Borromean windows of AAABB and its parts, in Morse wells

Particles move in the three-dimensional continuum at zero total momentum, with H = Σkᵢpᵢ² + gΣxᵢⱼ v(rᵢⱼ), p = −i∇ and v(r) = 2 exp(−2r) − exp(−r). Here k = ħ²/2m is 1/3 for A and 1 for B, and x is 0.4 for AA, 1 for AB and 0 for BB. Like particles are bosons. For AAA, AAB, ABB, AAAB, AABB and AAABB, numbered as written, bound the critical g above which H has negative spectrum. Which can be bound while none of their parts is?

Bounds are rounded outwards (lower ones down, upper ones up), which can only narrow a proved window. The table's ratios come from the printed bounds, and are also rounded outwards.

Counting nodes at zero energy shows that p² + gv first binds at g₀ ∈ [2.3818, 2.3819]. So a pair binds at g₀(kᵢ + kⱼ)/x, which is in [3.969, 3.970] for AA and [3.175, 3.176] for AB.
If the kinetic energy T is at least Σaᵢⱼpᵢⱼ², with each pᵢⱼ conjugate to rᵢⱼ, then H ≥ 0 for g ≤ g₀ min(a/x). The naive shares (kᵢ + kⱼ)/(number of bodies − 1) drop each pair's overall motion, and Hall and Post's (kᵢ + kⱼ)(mᵢ + mⱼ)/Σm do not. Better still, take a simplex with squared edges Dᵢⱼ, put (Dⱼₗ − Dᵢₗ)/2Dᵢⱼ of each spectator's pₗ into pᵢⱼ, match T whenever pᵢ = −pⱼ and the rest vanish, and tune D until a is nearly proportional to x. Shares and their equations are exact rationals, used unrounded, and decimals of a/x are rounded down. In the other direction, a trial state has negative energy above g = ⟨T⟩/⟨−Σxv⟩.

AAA. For AA, the naive a/x = 5/6 gives 1.984, and Hall and Post's 10/9 gives 2.646.

AAB. For AA and AB, the naive a/x = (5/6, 2/3) gives 1.587, and Hall and Post's (10/7, 16/21) gives 1.814. Edges D₁₂ = 17 and D₁₃ = 21 give p₁₂ = (p₁ − p₂)/2 and p₁₃ = (p₁ − p₃)/2 + (2/21)p₂. Matching needs
a₁₂ + 0.3277 a₁₃ ≈ 0.6667
(1/4) a₁₂ + 1.3543 a₁₃ ≈ 1.333
so T ≈ 0.3662 p₁₂² + 0.9169 (p₁₃² + p₂₃²). Now a/x ≥ (0.9155, 0.9169), and nothing binds up to 2.180.

ABB. For AB, the naive a/x = 2/3 gives 1.587, and Hall and Post's 16/15 gives 2.540. Edges D₁₂ = 35 and D₂₃ = 61 give p₁₂ = (p₁ − p₂)/2 + (13/35)p₃ and p₂₃ = (p₂ − p₃)/2. Matching needs
1.0165 a₁₂ + (1/4) a₂₃ ≈ 1.333
1.5188 a₁₂ + a₂₃ ≈ 2
so T ≈ 1.309 (p₁₂² + p₁₃²) + 0.01260 p₂₃². Now a/x ≥ 1.308, and nothing binds up to 3.115.

AAAB. For AA and AB, the naive a/x = (5/9, 4/9) gives 1.058, and Hall and Post's (1, 8/15) gives 1.270. Edges D₁₂ = 19 and D₁₄ = 23 give p₁₂ = (p₁ − p₂)/2 and p₁₄ = (p₁ − p₄)/2 + (2/23)(p₂ + p₃). Matching needs
(3/2) a₁₂ + (361/1058) a₁₄ = 2/3
(1/2) a₁₂ + (1787/1058) a₁₄ = 4/3
so T = (71/250) (p₁₂² + p₁₃² + p₂₃²) + (529/750) (p₁₄² + p₂₄² + p₃₄²). Now a/x ≥ (0.7100, 0.7053), and nothing binds up to 1.679.

AABB. For AA and AB, the naive a/x = (5/9, 4/9) gives 1.058, and Hall and Post's (5/4, 2/3) gives 1.587. Edges D₁₂ = 39, D₁₃ = 61 and D₃₄ = 95 give p₁₂ = (p₁ − p₂)/2, p₁₃ = (p₁ − p₃)/2 + (11/61)p₂ + (17/61)p₄ and p₃₄ = (p₃ − p₄)/2. Matching needs
a₁₂ + 0.4088 a₁₃ ≈ 0.6667
(1/4) a₁₂ + 1.5215 a₁₃ + (1/4) a₃₄ ≈ 1.333
2.4254 a₁₃ + a₃₄ ≈ 2
so T ≈ 0.3315 p₁₂² + 0.8201 (p₁₃² + p₁₄² + p₂₃² + p₂₄²) + 0.01102 p₃₄². Now a/x ≥ (0.8286, 0.8200), and nothing binds up to 1.953.

AAABB. For AA and AB, the naive a/x = (5/12, 1/3) gives 0.793, and Hall and Post's (10/11, 16/33) gives 1.154. Edges D₁₂ = 46, D₁₄ = 67 and D₄₅ = 98 give p₁₂ = (p₁ − p₂)/2, p₁₄ = (p₁ − p₄)/2 + (21/134)(p₂ + p₃) + (31/134)p₅ and p₄₅ = (p₄ − p₅)/2. Matching needs
(3/2) a₁₂ + 0.4714 a₁₄ ≈ 0.6667
(1/2) a₁₂ + 1.9459 a₁₄ + (1/4) a₄₅ ≈ 1.333
3.2092 a₁₄ + a₄₅ ≈ 2
so T ≈ 0.2498 (p₁₂² + p₁₃² + p₂₃²) + 0.6195 (p₁₄² + p₁₅² + p₂₄² + p₂₅² + p₃₄² + p₃₅²) + 0.01189 p₄₅². Now a/x ≥ (0.6244, 0.6195), and nothing binds up to 1.475.

Sums of correlated Gaussians (their number and time in brackets) give upper bounds. A cluster also has negative spectrum once any part of it does, which gives the better upper bound 3.176 for ABB (from AB). The last column is the critical g relative to the g at which one of the cluster's pairs first binds, so it is at most 1.
cluster | critical g ≥ | ≤, small basis | ≤, large basis | ratio
AAA | 2.646 | 3.165 (8, 0.4 s) | 3.157 (32, 5.1 s) | [0.666, 0.796]
AAB | 2.180 | 2.623 (8, 0.1 s) | 2.605 (32, 1.9 s) | [0.686, 0.821]
ABB | 3.115 | 3.207 (8, 0.2 s) | 3.181 (32, 1.0 s) | [0.980, 1.000]
AAAB | 1.679 | 2.147 (6, 0.3 s) | 2.130 (28, 9.1 s) | [0.528, 0.671]
AABB | 1.953 | 2.405 (10, 0.6 s) | 2.395 (48, 16 s) | [0.614, 0.755]
AAABB | 1.475 | 1.913 (6, 1.5 s) | 1.900 (28, 28 s) | [0.464, 0.599]
AAA is bound with no bound part for 3.157 < g ≤ 3.969. AAB is bound with no bound part for 2.605 < g ≤ 3.175. For ABB no window below the pair's 3.175 is proved. AAAB is bound with no bound part for 2.130 < g ≤ 2.180. AABB has negative spectrum before any pair does, but AAB is only excluded up to 2.180, so which of them binds first is undecided. AAABB has negative spectrum before any pair does, but AAAB is only excluded up to 1.679, so which of them binds first is undecided.